What the relaxed density matrices get wrong

Example 1: the molecule CH₆N₂O (SMILES CNON), in the valence orbitals of 6-31G

The molecule CH₆N₂O (SMILES CNON, with its heavy atoms numbered from the left). Its nuclei are fixed at these points, in Å:
C 0.035 −0.366 −1.634
N2 −0.372 0.466 −0.519
O 0.529 0.295 0.595
N4 −0.085 −0.308 1.684
H5 −0.662 −0.184 −2.45
H6 −0.037 −1.41 −1.331
H7 1.057 −0.166 −1.973
H8 −0.302 1.451 −0.767
H9 −0.43 −1.229 1.419
H10 −0.869 0.265 1.993
We keep 26 electrons in 22 localized RHF/6-31G valence orbitals, freeze 8 core electrons and leave out everything beyond the span of the intrinsic atomic orbitals (built on a minimal ANO-RCC basis). Filled in Hartree–Fock: 1 = σ(C–N2), 2 = σ(C–H5), 3 = σ(C–H6), 4 = σ(C–H7), 5 = sp(N2), 6 = σ(N2–O), 7 = σ(N2–H8), 8 = sp(O), 9 = p(O), 10 = σ(O–N4), 11 = sp(N4), 12 = σ(N4–H9), 13 = σ(N4–H10). Empty: 14 = σ*(C–N2), 15 = σ*(C–H5), 16 = σ*(C–H6), 17 = σ*(C–H7), 18 = σ*(N2–O), 19 = σ*(N2–H8), 20 = σ*(O–N4), 21 = σ*(N4–H9), 22 = σ*(N4–H10).

H is the Hamiltonian in these orbitals, defined by its integrals rounded to doubles, and E₀ is its lowest singlet energy, in this finite basis and not the continuum. Energies are in millihartree, measured from the Hartree–Fock energy, rounded to −224.87769 hartree. Hartree–Fock means the solution that our iterations reach, which need not be the lowest. Bounds are proved, rounding errors included, and other numbers are only computed. The bounds are rounded outwards, and the windows between them come from the printed numbers. A solve can stop short of its optimum, usually by under 0.1 millihartree, so two solves of the same program can differ slightly.

A lower bound L comes from a semidefinite program that writes H − L as a sum of squares, plus terms that vanish at this electron number and spin. The P, Q and G conditions supply the squares O†O in which O is a sum of terms a_p a_q (P), of terms a†_p a†_q (Q), or of terms a†_p a_q and a constant (G). The T2′ condition supplies (C + u)†(C + u) + (C + v)(C + v)†, whose three-body parts cancel. Here C is a sum of cubic terms a†_p a_q a_r, and u and v are sums of single annihilators. We use the doublet part of T2′, in which C has spin ½ and is a sum of terms E_pq a_r, where E_pq = a†_p↑ a_q↑ + a†_p↓ a_q↓. The dual program minimizes the energy over one- and two-electron density matrices that give the vanishing terms a zero mean and no allowed square a negative one. No real state need have these relaxed density matrices. A square's mean is a quadratic form in its coefficients, so each condition says that this form's matrix has no negative eigenvalue. To write it, we normal-order the terms with respect to Hartree–Fock, and count distinct products of spin-orbital operators as orthonormal.

An upper bound comes from a trial state, for which we try two or more choices of orbitals and starting point, suggested by a rough solve with T2′, and keep the most promising. Apart from the bound, we compute the state's second-order perturbation correction, from a random sample of its terms if there are too many to sum. After the rough solve, each solve starts near the trial state's density matrices or from an earlier solution, so a relaxed value that hardly affects the lower bound can stay too close to the trial state's.

A selected-CI trial state of about 2 million determinants in localized orbitals gives E₀ ≤ −244.7, and second-order perturbation theory would lower its energy by 0.32. In the tables of lower bounds, each row adds its own conditions to P, Q and G. Some rows restrict the index triples pqr of C, but not u and v. Occupied means filled in Hartree–Fock. Before the bound comes the lowest eigenvalue of the added matrix at the relaxed density matrices of P, Q and G, in thousandths. A negative eigenvalue is a violation, and any above −0.05 is shown as 0.
conditions | T2′ triples | lowest eigenvalue | E₀ ≥ | window
(a) P, Q and G alone | 0 | – | −315.4 | 70.7
(b) T2′ with q or r occupied | 8866 | −30.5 | −253.3 | 8.6
(c) T2′ with at least one index occupied | 9919 | −34.4 | −248.3 | 3.6
(d) T2′ in full | 10648 | −36.9 | −247.1 | 2.4

To see how each relaxation gets below the truth, we compare its density matrices with the trial state's, which are themselves only approximate. Write H as its Hartree–Fock energy plus the Fock operator and the repulsion, both normal-ordered with respect to Hartree–Fock. The class (pq|rs) holds the repulsion's terms that move one electron from q to p and another from s to r, and their adjoints, where f is a filled spin orbital and e an empty one. These are their means.
part of H | trial state | (a) | (b) | (c) | (d)
Fock operator | 333.5 | 454.7 | 361.2 | 347.8 | 343.6
(fe|fe), double excitations | −478.4 | −620.0 | −496.7 | −486.7 | −484.1
(fe|ef), exchange between a hole and a particle | 75.8 | 114.7 | 81.0 | 78.2 | 77.2
(ff|ee), attraction between a hole and a particle | −354.0 | −1010.1 | −404.2 | −374.1 | −365.1
(ff|ff), scattering of two holes | 96.3 | 391.3 | 113.0 | 102.3 | 98.6
(ee|ee), scattering of two particles | 91.9 | 376.6 | 106.1 | 96.3 | 94.1
(ff|fe), a hole making a particle–hole pair | −4.8 | −11.4 | −7.5 | −5.8 | −5.3
(ee|fe), a particle making a particle–hole pair | −5.0 | −11.1 | −6.0 | −6.2 | −5.9
total, before rounding | −244.8 | −315.3 | −253.1 | −248.4 | −246.9
A total can fall slightly below its proved lower bound, as the relaxed density matrices aren't fully converged.

The Fock operator charges for moving electrons. These are the changes in occupation from Hartree–Fock, in thousandths, for some of the orbitals.
orbital | trial state | (a) | (b) | (c) | (d)
1 σ(C–N2) | −26 | −34 | −27 | −27 | −27
2 σ(C–H5) | −23 | −31 | −23 | −23 | −23
5 sp(N2) | −9 | −26 | −17 | −11 | −10
6 σ(N2–O) | −43 | −50 | −45 | −44 | −44
7 σ(N2–H8) | −24 | −30 | −25 | −25 | −24
8 sp(O) | −9 | −14 | −11 | −9 | −9
9 p(O) | −3.7 | −10.0 | −5.1 | −4.7 | −4.3
10 σ(O–N4) | −35 | −41 | −37 | −36 | −36
11 sp(N4) | −10 | −25 | −17 | −12 | −11
12 σ(N4–H9) | −23 | −28 | −24 | −23 | −23
14 σ*(C–N2) | 29 | 40 | 33 | 30 | 30
15 σ*(C–H5) | 22 | 32 | 24 | 23 | 23
18 σ*(N2–O) | 56 | 81 | 63 | 59 | 58
19 σ*(N2–H8) | 25 | 34 | 28 | 26 | 26
20 σ*(O–N4) | 44 | 61 | 49 | 46 | 45
21 σ*(N4–H9) | 25 | 32 | 27 | 26 | 26

Next we sort the amplitudes ⟨a†_a↑ a†_b↓ a_j↓ a_i↑⟩ of the double excitations by their size in the trial state. The entries are the sums of their squares, in thousandths.
size (leaving out those under 0.0003) | number | trial state | (a) | (b) | (c) | (d)
over 0.03 | 9 | 80.1 | 105 | 81.4 | 80.7 | 80.6
0.01 to 0.03 | 97 | 26.2 | 43.9 | 29.0 | 27.6 | 27.0
0.003 to 0.01 | 385 | 11.9 | 62.4 | 15.1 | 13.1 | 12.7
0.001 to 0.003 | 1044 | 3.11 | 27.9 | 4.69 | 3.63 | 3.48
0.0003 to 0.001 | 2191 | 0.75 | 15 | 1.3 | 0.97 | 0.91

Last, in each class, some of the single means that P, Q and G get most wrong. Each is of a†_p↑ a†_r↓ a_s↓ a_q↑, normal-ordered and in thousandths, and comes after its coefficient (pq|rs) in H.

Double excitations:
p,q,r,s | (pq|rs) | trial state | (a) | (b) | (c) | (d)
1,17,2,16: σ(C–N2), σ*(C–H7), σ(C–H5), σ*(C–H6) | −9 | 4.1 | 28.7 | 5.0 | 4.4 | 4.4
1,17,3,15: σ(C–N2), σ*(C–H7), σ(C–H6), σ*(C–H5) | −9 | 4.1 | 29.2 | 5.1 | 4.4 | 4.4
1,15,4,16: σ(C–N2), σ*(C–H5), σ(C–H7), σ*(C–H6) | −9 | 4.2 | 29.4 | 5.2 | 4.6 | 4.5
2,14,3,17: σ(C–H5), σ*(C–N2), σ(C–H6), σ*(C–H7) | −11 | 5.5 | 29.8 | 7.0 | 5.9 | 5.7
2,16,4,14: σ(C–H5), σ*(C–H6), σ(C–H7), σ*(C–N2) | −11 | 5.6 | 31.0 | 7.4 | 6.1 | 6.0
3,14,4,15: σ(C–H6), σ*(C–N2), σ(C–H7), σ*(C–H5) | −11 | 5.6 | 30.4 | 7.3 | 6.1 | 6.0
11,22,12,20: sp(N4), σ*(N4–H10), σ(N4–H9), σ*(O–N4) | 14 | −8.0 | −28.1 | −10.4 | −8.5 | −8.3
11,21,13,20: sp(N4), σ*(N4–H9), σ(N4–H10), σ*(O–N4) | 14 | −8.0 | −28.4 | −10.4 | −8.6 | −8.4

Exchange between a hole and a particle:
p,q,r,s | (pq|rs) | trial state | (a) | (b) | (c) | (d)
5,20,20,5: sp(N2), σ*(O–N4), σ*(O–N4), sp(N2) | 3 | 0.3 | 2.8 | 0.7 | 0.4 | 0.4
11,18,18,11: sp(N4), σ*(N2–O), σ*(N2–O), sp(N4) | 11 | 1.6 | 5.9 | 2.1 | 1.8 | 1.8

Attraction between a hole and a particle:
p,q,r,s | (pq|rs) | trial state | (a) | (b) | (c) | (d)
2,2,20,20: σ(C–H5), σ(C–H5), σ*(O–N4), σ*(O–N4) | 157 | −0.3 | −7.2 | −0.4 | −0.3 | −0.3
3,3,14,14: σ(C–H6), σ(C–H6), σ*(C–N2), σ*(C–N2) | 431 | −0.8 | −7.5 | −1.1 | −0.9 | −0.8
4,4,14,14: σ(C–H7), σ(C–H7), σ*(C–N2), σ*(C–N2) | 427 | −0.7 | −7.7 | −1.1 | −0.9 | −0.7
5,5,18,18: sp(N2), sp(N2), σ*(N2–O), σ*(N2–O) | 533 | −1.6 | −8.8 | −2.7 | −2.0 | −1.9

Scattering of two holes:
p,q,r,s | (pq|rs) | trial state | (a) | (b) | (c) | (d)
1,1,2,2: σ(C–N2), σ(C–N2), σ(C–H5), σ(C–H5) | 400 | 0.8 | 6.4 | 1.1 | 0.9 | 0.8
2,2,2,2: σ(C–H5), σ(C–H5), σ(C–H5), σ(C–H5) | 683 | 8.6 | 14.1 | 8.9 | 8.7 | 8.7

Scattering of two particles:
p,q,r,s | (pq|rs) | trial state | (a) | (b) | (c) | (d)
18,18,20,20: σ*(N2–O), σ*(N2–O), σ*(O–N4), σ*(O–N4) | 448 | 2.7 | 12.5 | 3.3 | 2.7 | 3.1
19,19,20,20: σ*(N2–H8), σ*(N2–H8), σ*(O–N4), σ*(O–N4) | 234 | 0.3 | 8.4 | 1.4 | 1.1 | 0.4

A hole making a particle–hole pair:
p,q,r,s | (pq|rs) | trial state | (a) | (b) | (c) | (d)
5,10,20,10: sp(N2), σ(O–N4), σ*(O–N4), σ(O–N4) | 8 | 1.1 | 2.5 | 1.2 | 1.2 | 1.1
6,11,6,18: σ(N2–O), sp(N4), σ(N2–O), σ*(N2–O) | 20 | 2.6 | 4.2 | 2.6 | 2.8 | 2.7
8,10,12,19: sp(O), σ(O–N4), σ(N4–H9), σ*(N2–H8) | 0 | 0.0 | −1.2 | 0.0 | 0.0 | 0.0

A particle making a particle–hole pair:
p,q,r,s | (pq|rs) | trial state | (a) | (b) | (c) | (d)
3,21,18,18: σ(C–H6), σ*(N4–H9), σ*(N2–O), σ*(N2–O) | 0 | 0.0 | −1.9 | 0.0 | 0.0 | 0.0
5,19,18,14: sp(N2), σ*(N2–H8), σ*(N2–O), σ*(C–N2) | 13 | −0.3 | −3.1 | −0.4 | −0.4 | −0.4
6,20,18,20: σ(N2–O), σ*(O–N4), σ*(N2–O), σ*(O–N4) | −17 | 0.1 | 2.5 | 0.2 | 0.2 | 0.1
11,21,20,22: sp(N4), σ*(N4–H9), σ*(O–N4), σ*(N4–H10) | 13 | −0.2 | −2.6 | −0.3 | −0.3 | −0.3

With P, Q and G alone, 15 of the 23 errors here that have a nonzero coefficient lower the energy. Over whole classes, that relaxation's errors are 121.2 in the Fock operator, −141.6 in the double excitations, 38.9 in the exchange, −656.1 + 295.0 + 284.7 = −76.4 in the attraction and scattering together, and −6.6 − 6.1 = −12.7 in the last two classes.

Example 2: oxaziridine with its N–O bond stretched to 2.00 Å, in STO-3G

The definitions and methods carry over from above, with every symbol now referring to this example.

Oxaziridine (CH₃NO, SMILES C1NO1), with its N–O bond stretched from 1.42 to 2.00 Å. Its nuclei are fixed at these points, in Å:
C −0.013 −0.219 0.6
N 0.186 −0.773 −0.723
O −0.058 1.057 0.045
H4 0.87 −0.394 1.224
H5 −0.939 −0.512 1.118
H6 −0.692 −0.823 −1.239
We keep 18 electrons in 15 localized RHF/STO-3G orbitals, and freeze 6 core electrons. Filled in Hartree–Fock: 1 = σ(C–N), 2 = σ(C–N–O), 3 = sp(C) + sp(O), 4 = σ(C–H4), 5 = σ(C–H5), 6 = sp(N), 7 = σ(N–H6), 8 = s(O), 9 = p(O). Empty: 10 = σ*(C–N), 11 = σ*(C–O), 12 = σ*(C–H4), 13 = σ*(C–H5), 14 = σ*(N–O), 15 = σ*(N–H6).

Energies are in millihartree, measured from the Hartree–Fock energy, rounded to −166.52520 hartree.

The T1 condition supplies C†C + CC† with C a sum of terms a_p a_q a_r. For a singlet, T1 and T2′ each split by the spin of C, into a doublet and a quartet part. The quartet part of T2′ has no u or v, so it is plain T2.

A selected-CI trial state of about 1.4 million determinants in localized orbitals gives E₀ ≤ −267.9, and second-order perturbation theory would lower its energy by 0.03. In the tables of lower bounds, each row adds its own conditions to P, Q and G. T2′ there means its doublet part.
conditions | T2′ triples | lowest eigenvalue | E₀ ≥ | window
(a) P, Q and G alone | 0 | – | −331.2 | 63.3
(b) T1 | – | −13.9 | −303.0 | 35.1
(c) T2′ with at least two indices occupied | 2187 | −28.9 | −289.7 | 21.8
(d) T2′ with at least one index occupied | 3159 | −34.1 | −272.1 | 4.2
(e) T2′ in full | 3375 | −37.4 | −270.5 | 2.6

part of H | trial state | (a) | (b) | (c) | (d) | (e)
Fock operator | 381.7 | 489.2 | 447.1 | 448.3 | 397.9 | 390.1
(fe|fe), double excitations | −460.3 | −573.3 | −526.1 | −491.8 | −465.5 | −464.0
(fe|ef), exchange between a hole and a particle | 154.5 | 194.3 | 176.8 | 173.3 | 156.6 | 155.0
(ff|ee), attraction between a hole and a particle | −647.7 | −1100.7 | −932.2 | −811.4 | −668.4 | −655.3
(ff|ff), scattering of two holes | 173.4 | 363.6 | 289.3 | 229.5 | 179.0 | 174.9
(ee|ee), scattering of two particles | 172.5 | 361.2 | 298.2 | 232.1 | 176.5 | 173.7
(ff|fe), a hole making a particle–hole pair | −23.0 | −38.2 | −26.7 | −30.8 | −26.3 | −24.6
(ee|fe), a particle making a particle–hole pair | −19.1 | −27.2 | −29.4 | −38.8 | −21.7 | −20.2
total, before rounding | −268.0 | −331.2 | −303.0 | −289.6 | −271.9 | −270.5

These are the changes in occupation from Hartree–Fock, in thousandths, for some of the orbitals.
orbital | trial state | (a) | (b) | (c) | (d) | (e)
1 σ(C–N) | −113 | −121 | −117 | −124 | −115 | −113
2 σ(C–N–O) | −158 | −148 | −148 | −154 | −157 | −158
3 sp(C) + sp(O) | −188 | −184 | −181 | −192 | −188 | −187
4 σ(C–H4) | −23 | −36 | −31 | −27 | −24 | −24
5 σ(C–H5) | −23 | −37 | −32 | −29 | −25 | −24
6 sp(N) | −12 | −40 | −31 | −27 | −15 | −13
7 σ(N–H6) | −24 | −32 | −28 | −26 | −25 | −24
8 s(O) | −8 | −13 | −12 | −10 | −9 | −8
9 p(O) | −6 | −46 | −35 | −43 | −15 | −8
10 σ*(C–N) | 63 | 74 | 73 | 76 | 66 | 65
11 σ*(C–O) | 37 | 52 | 49 | 49 | 40 | 39
12 σ*(C–H4) | 24 | 36 | 30 | 31 | 26 | 25
14 σ*(N–O) | 378 | 424 | 400 | 411 | 384 | 379
15 σ*(N–H6) | 26 | 35 | 34 | 33 | 28 | 27

Next we sort the amplitudes ⟨a†_a↑ a†_b↓ a_j↓ a_i↑⟩ of the double excitations by their size in the trial state.
size (leaving out those under 0.0003) | number | trial state | (a) | (b) | (c) | (d) | (e)
over 0.03 | 31 | 175 | 173 | 170 | 168 | 172 | 173
0.01 to 0.03 | 73 | 18.0 | 35.1 | 29.8 | 23.7 | 18.8 | 18.6
0.003 to 0.01 | 366 | 10.8 | 42.8 | 23.5 | 16.2 | 12.0 | 11.6
0.001 to 0.003 | 589 | 1.99 | 25.4 | 7.93 | 3.92 | 2.34 | 2.21
0.0003 to 0.001 | 896 | 0.36 | 8.2 | 2.4 | 0.92 | 0.46 | 0.42

Last, in each class, some of the single means that P, Q and G get most wrong.

Double excitations:
p,q,r,s | (pq|rs) | trial state | (a) | (b) | (c) | (d) | (e)
1,11,5,12: σ(C–N), σ*(C–O), σ(C–H5), σ*(C–H4) | −8 | 3.8 | 26.7 | 10.3 | 5.9 | 4.3 | 4.1
4,12,4,12: σ(C–H4), σ*(C–H4), σ(C–H4), σ*(C–H4) | 161 | −89.1 | −111.2 | −96.9 | −92.9 | −89.8 | −89.4
5,13,5,13: σ(C–H5), σ*(C–H5), σ(C–H5), σ*(C–H5) | 161 | −89.1 | −112.0 | −97.1 | −92.8 | −89.9 | −89.4
6,10,6,15: sp(N), σ*(C–N), sp(N), σ*(N–H6) | 27 | −14.3 | −37.9 | −28.3 | −18.8 | −15.4 | −14.9
9,11,9,11: p(O), σ*(C–O), p(O), σ*(C–O) | 31 | −18.9 | −44.8 | −35.5 | −25.3 | −22.2 | −20.9

Exchange between a hole and a particle:
p,q,r,s | (pq|rs) | trial state | (a) | (b) | (c) | (d) | (e)
4,14,14,4: σ(C–H4), σ*(N–O), σ*(N–O), σ(C–H4) | 1 | 0.0 | 4.5 | 1.4 | 0.5 | 0.2 | 0.1
4,14,14,5: σ(C–H4), σ*(N–O), σ*(N–O), σ(C–H5) | 0 | 0.0 | −4.4 | −2.1 | −0.8 | −0.1 | −0.1
9,14,14,9: p(O), σ*(N–O), σ*(N–O), p(O) | 19 | 0.0 | 7.3 | 4.8 | 5.2 | 1.6 | 0.2

Attraction between a hole and a particle:
p,q,r,s | (pq|rs) | trial state | (a) | (b) | (c) | (d) | (e)
4,4,11,11: σ(C–H4), σ(C–H4), σ*(C–O), σ*(C–O) | 425 | −0.7 | −9.1 | −5.1 | −2.3 | −0.9 | −0.8
6,6,14,14: sp(N), sp(N), σ*(N–O), σ*(N–O) | 523 | −2.1 | −12.1 | −10.9 | −8.0 | −2.9 | −2.7
9,9,14,14: p(O), p(O), σ*(N–O), σ*(N–O) | 480 | −0.9 | −11.3 | −9.6 | −9.7 | −2.5 | −1.7

Scattering of two holes:
p,q,r,s | (pq|rs) | trial state | (a) | (b) | (c) | (d) | (e)
4,4,4,4: σ(C–H4), σ(C–H4), σ(C–H4), σ(C–H4) | 696 | 8.6 | 15.5 | 11.1 | 9.9 | 8.8 | 8.6
4,4,5,5: σ(C–H4), σ(C–H4), σ(C–H5), σ(C–H5) | 406 | 0.8 | 7.1 | 3.5 | 1.8 | 1.0 | 0.8
5,5,5,5: σ(C–H5), σ(C–H5), σ(C–H5), σ(C–H5) | 696 | 8.6 | 15.9 | 11.3 | 9.9 | 8.8 | 8.7
6,6,6,6: sp(N), sp(N), sp(N), sp(N) | 849 | 2.7 | 9.7 | 7.0 | 4.7 | 3.2 | 3.0

Scattering of two particles:
p,q,r,s | (pq|rs) | trial state | (a) | (b) | (c) | (d) | (e)
10,10,14,14: σ*(C–N), σ*(C–N), σ*(N–O), σ*(N–O) | 458 | 17.9 | 28.4 | 26.4 | 22.7 | 19.0 | 18.1
13,13,14,14: σ*(C–H5), σ*(C–H5), σ*(N–O), σ*(N–O) | 289 | 2.7 | 12.8 | 9.6 | 7.0 | 3.9 | 3.0
14,14,14,14: σ*(N–O), σ*(N–O), σ*(N–O), σ*(N–O) | 570 | 158.0 | 147.0 | 159.0 | 158.7 | 156.2 | 156.5

A hole making a particle–hole pair:
p,q,r,s | (pq|rs) | trial state | (a) | (b) | (c) | (d) | (e)
1,9,9,14: σ(C–N), p(O), p(O), σ*(N–O) | 5 | −0.1 | −6.1 | −3.8 | −5.8 | −1.2 | −0.4
1,2,14,2: σ(C–N), σ(C–N–O), σ*(N–O), σ(C–N–O) | 20 | 9.6 | 5.6 | 8.4 | 9.1 | 9.3 | 9.3
2,3,2,14: σ(C–N–O), [sp(C) + sp(O)], σ(C–N–O), σ*(N–O) | −46 | −12.9 | −8.5 | −10.9 | −11.1 | −12.3 | −12.6
2,9,9,14: σ(C–N–O), p(O), p(O), σ*(N–O) | −16 | 0.1 | 4.3 | 2.4 | 3.9 | 1.3 | 0.4

A particle making a particle–hole pair:
p,q,r,s | (pq|rs) | trial state | (a) | (b) | (c) | (d) | (e)
2,14,14,10: σ(C–N–O), σ*(N–O), σ*(N–O), σ*(C–N) | −51 | 0.7 | 6.2 | 2.8 | 4.1 | 1.2 | 0.8
2,14,14,11: σ(C–N–O), σ*(N–O), σ*(N–O), σ*(C–O) | −42 | 1.5 | 7.9 | 3.4 | 5.0 | 2.0 | 1.7
6,15,14,14: sp(N), σ*(N–H6), σ*(N–O), σ*(N–O) | −5 | 0.5 | −5.8 | −1.6 | −0.5 | 0.3 | 0.5

With P, Q and G alone, 15 of the 24 errors here that have a nonzero coefficient lower the energy. Over whole classes, that relaxation's errors are 107.5 in the Fock operator, −113.0 in the double excitations, 39.8 in the exchange, −453.0 + 190.2 + 188.7 = −74.1 in the attraction and scattering together, and −15.2 − 8.1 = −23.3 in the last two classes.

Example 3: the methaniminium ion, in 6-31G

The definitions and methods carry over from above, with every symbol now referring to this example.

The methaniminium ion (CH₄N⁺, SMILES C=[NH2+]). Its nuclei are fixed at these points, in Å:
C 0 0 0.665
N 0 0 −0.595
H3 0 −0.931 1.229
H4 0 0.931 1.229
H5 0 −0.867 −1.14
H6 0 0.867 −1.14
We keep 12 electrons in 24 localized RHF/6-31G orbitals, and freeze 4 core electrons. Filled in Hartree–Fock: 1 = σ(C–N), 2 = πx(C–N), 3 = σ(C–H3), 4 = σ(C–H4), 5 = σ(N–H5), 6 = σ(N–H6). Empty: 7 = σ*(C–N), 8 = πx*(C–N), 9 = σ*(C–H3), 10 = σ*(C–H4), 11 = σ*(N–H5), 12 = σ*(N–H6). Outer (empty, and beyond the valence shells): 13–16 = s, px, py, pz on C; 17–20 = s, px, py, pz on N; 21 = s on H3; 22 = s on H4; 23 = s on H5; 24 = s on H6.

Energies are in millihartree, measured from the Hartree–Fock energy, rounded to −94.34617 hartree.

We use the doublet part of T2′, in which C has spin ½ and is a sum of terms E_pq a_r, where E_pq = a†_p↑ a_q↑ + a†_p↓ a_q↓.

A selected-CI trial state of about 1.8 million determinants in localized orbitals gives E₀ ≤ −220.7, and second-order perturbation theory would lower its energy by 0.26. Occupied means filled in Hartree–Fock, and outer orbitals are the empty ones beyond the valence shells.
conditions | T2′ triples | lowest eigenvalue | E₀ ≥ | window
(a) P, Q and G alone | 0 | – | −276.6 | 55.9
(b) T2′ with a repeated index | 1680 | −11.7 | −267.2 | 46.5
(c) T2′ with at least two indices occupied | 2160 | −19.0 | −244.5 | 23.8
(d) T2′ in full | 13824 | −27.0 | −222.4 | 1.7

part of H | trial state | (a) | (b) | (c) | (d)
Fock operator | 274.3 | 362.4 | 347.6 | 335.4 | 280.8
(fe|fe), double excitations | −431.3 | −544.5 | −526.8 | −476.1 | −435.3
(fe|ef), exchange between a hole and a particle | 83.6 | 112.7 | 109.0 | 101.9 | 84.4
(ff|ee), attraction between a hole and a particle | −273.1 | −632.6 | −536.5 | −411.2 | −280.9
(ff|ff), scattering of two holes | 70.6 | 225.4 | 182.6 | 122.0 | 72.5
(ee|ee), scattering of two particles | 74.4 | 224.9 | 182.1 | 124.9 | 76.4
(ff|fe), a hole making a particle–hole pair | −4.4 | −8.9 | −10.1 | −10.9 | −4.8
(ee|fe), a particle making a particle–hole pair | −14.9 | −15.9 | −15.2 | −30.3 | −15.6
total, before rounding | −220.8 | −276.5 | −267.1 | −244.4 | −222.5
A total can fall slightly below its proved lower bound, as the relaxed density matrices aren't fully converged.

These are the changes in occupation from Hartree–Fock, in thousandths, for some of the orbitals.
orbital | trial state | (a) | (b) | (c) | (d)
1 σ(C–N) | −24 | −29 | −30 | −24 | −24
2 πx(C–N) | −81 | −105 | −98 | −115 | −83
3 σ(C–H3) | −28 | −41 | −38 | −38 | −29
5 σ(N–H5) | −27 | −35 | −34 | −31 | −28
7 σ*(C–N) | 22 | 29 | 29 | 28 | 23
8 πx*(C–N) | 73 | 93 | 86 | 96 | 74
9 σ*(C–H3) | 21 | 28 | 26 | 25 | 21
11 σ*(N–H5) | 22 | 29 | 28 | 27 | 22
13 outer s(C) | 2.3 | 3.6 | 3.6 | 3.3 | 2.4
14 outer px(C) | 3.1 | 4.6 | 4.6 | 4.1 | 3.3
17 outer s(N) | 2.3 | 3.5 | 3.5 | 3.1 | 2.3
18 outer px(N) | 8 | 10 | 10 | 10 | 8
21 outer s(H3) | 1.9 | 2.5 | 2.5 | 2.4 | 2.0

Next we sort the amplitudes ⟨a†_a↑ a†_b↓ a_j↓ a_i↑⟩ of the double excitations by their size in the trial state.
size (leaving out those under 0.0003) | number | trial state | (a) | (b) | (c) | (d)
over 0.03 | 8 | 52.3 | 71.8 | 64.8 | 60.7 | 52.7
0.01 to 0.03 | 60 | 17.6 | 31.4 | 27.6 | 23.0 | 18.0
0.003 to 0.01 | 463 | 13.5 | 42.1 | 33.7 | 19.2 | 13.9
0.001 to 0.003 | 1086 | 3.58 | 17.2 | 14.4 | 5.84 | 3.77
0.0003 to 0.001 | 1869 | 0.68 | 7.6 | 5.2 | 1.3 | 0.74

Last, in each class, some of the single means that P, Q and G get most wrong.

Double excitations:
p,q,r,s | (pq|rs) | trial state | (a) | (b) | (c) | (d)
1,11,1,12: σ(C–N), σ*(N–H5), σ(C–N), σ*(N–H6) | −16 | 5.0 | 26.3 | 17.1 | 9.3 | 5.3
3,7,3,10: σ(C–H3), σ*(C–N), σ(C–H3), σ*(C–H4) | −17 | 6.9 | 24.3 | 18.7 | 10.1 | 7.2
3,8,4,8: σ(C–H3), πx*(C–N), σ(C–H4), πx*(C–N) | 20 | −12.2 | −33.2 | −20.2 | −21.7 | −12.7
4,8,4,8: σ(C–H4), πx*(C–N), σ(C–H4), πx*(C–N) | 37 | −19.6 | −38.2 | −27.8 | −33.0 | −20.1
5,8,6,8: σ(N–H5), πx*(C–N), σ(N–H6), πx*(C–N) | 11 | −4.7 | −23.6 | −13.4 | −11.0 | −4.9
6,12,6,12: σ(N–H6), σ*(N–H6), σ(N–H6), σ*(N–H6) | 168 | −77.3 | −94.5 | −89.0 | −83.2 | −77.6

Exchange between a hole and a particle:
p,q,r,s | (pq|rs) | trial state | (a) | (b) | (c) | (d)
2,8,7,3: πx(C–N), πx*(C–N), σ*(C–N), σ(C–H3) | −11 | −2.1 | −3.7 | −3.5 | −2.7 | −2.1
2,8,7,6: πx(C–N), πx*(C–N), σ*(C–N), σ(N–H6) | −15 | −1.9 | −3.7 | −3.3 | −2.6 | −1.9
2,8,10,5: πx(C–N), πx*(C–N), σ*(C–H4), σ(N–H5) | −15 | −1.5 | −3.3 | −2.8 | −2.1 | −1.5
3,12,11,4: σ(C–H3), σ*(N–H6), σ*(N–H5), σ(C–H4) | 1 | 0.1 | 1.7 | 0.2 | 0.2 | 0.1

Attraction between a hole and a particle:
p,q,r,s | (pq|rs) | trial state | (a) | (b) | (c) | (d)
2,2,8,8: πx(C–N), πx(C–N), πx*(C–N), πx*(C–N) | 482 | −24.3 | −34.4 | −30.6 | −31.6 | −24.8
3,3,7,7: σ(C–H3), σ(C–H3), σ*(C–N), σ*(C–N) | 452 | −0.7 | −6.2 | −4.9 | −2.3 | −0.8
3,3,9,9: σ(C–H3), σ(C–H3), σ*(C–H3), σ*(C–H3) | 648 | −7.6 | −12.4 | −10.9 | −9.6 | −7.8
4,4,8,8: σ(C–H4), σ(C–H4), πx*(C–N), πx*(C–N) | 460 | −1.8 | −11.7 | −8.0 | −5.6 | −1.9

Scattering of two holes:
p,q,r,s | (pq|rs) | trial state | (a) | (b) | (c) | (d)
2,2,4,4: πx(C–N), πx(C–N), σ(C–H4), σ(C–H4) | 346 | 2.0 | 10.9 | 8.0 | 8.3 | 2.2
3,3,3,3: σ(C–H3), σ(C–H3), σ(C–H3), σ(C–H3) | 708 | 9.1 | 16.4 | 14.1 | 11.7 | 9.2
3,3,4,4: σ(C–H3), σ(C–H3), σ(C–H4), σ(C–H4) | 422 | 1.4 | 8.6 | 6.4 | 3.5 | 1.6
4,4,6,6: σ(C–H4), σ(C–H4), σ(N–H6), σ(N–H6) | 272 | 0.3 | 6.6 | 4.0 | 1.7 | 0.4

Scattering of two particles:
p,q,r,s | (pq|rs) | trial state | (a) | (b) | (c) | (d)
8,8,8,8: πx*(C–N), πx*(C–N), πx*(C–N), πx*(C–N) | 543 | 23.5 | 35.7 | 31.0 | 31.5 | 23.8
8,8,12,12: πx*(C–N), πx*(C–N), σ*(N–H6), σ*(N–H6) | 356 | 1.4 | 7.0 | 4.4 | 3.4 | 1.4

A hole making a particle–hole pair:
p,q,r,s | (pq|rs) | trial state | (a) | (b) | (c) | (d)
1,2,6,8: σ(C–N), πx(C–N), σ(N–H6), πx*(C–N) | −19 | 0.0 | 1.8 | 1.0 | 0.9 | 0.1
2,5,8,6: πx(C–N), σ(N–H5), πx*(C–N), σ(N–H6) | −14 | 0.3 | 2.9 | 1.9 | 1.4 | 0.3

A particle making a particle–hole pair:
p,q,r,s | (pq|rs) | trial state | (a) | (b) | (c) | (d)
2,8,8,8: πx(C–N), πx*(C–N), πx*(C–N), πx*(C–N) | 31 | −8.7 | −10.2 | −10.1 | −11.2 | −8.8
3,8,8,10: σ(C–H3), πx*(C–N), πx*(C–N), σ*(C–H4) | 13 | −0.2 | −1.3 | −0.3 | −0.9 | −0.3
4,10,8,14: σ(C–H4), σ*(C–H4), πx*(C–N), outer px(C) | −58 | 1.4 | 2.4 | 2.4 | 3.6 | 1.5

With P, Q and G alone, 15 of the 25 errors here that have a nonzero coefficient lower the energy. Over whole classes, that relaxation's errors are 88.1 in the Fock operator, −113.2 in the double excitations, 29.1 in the exchange, −359.5 + 154.8 + 150.5 = −54.2 in the attraction and scattering together, and −4.5 − 1.0 = −5.5 in the last two classes.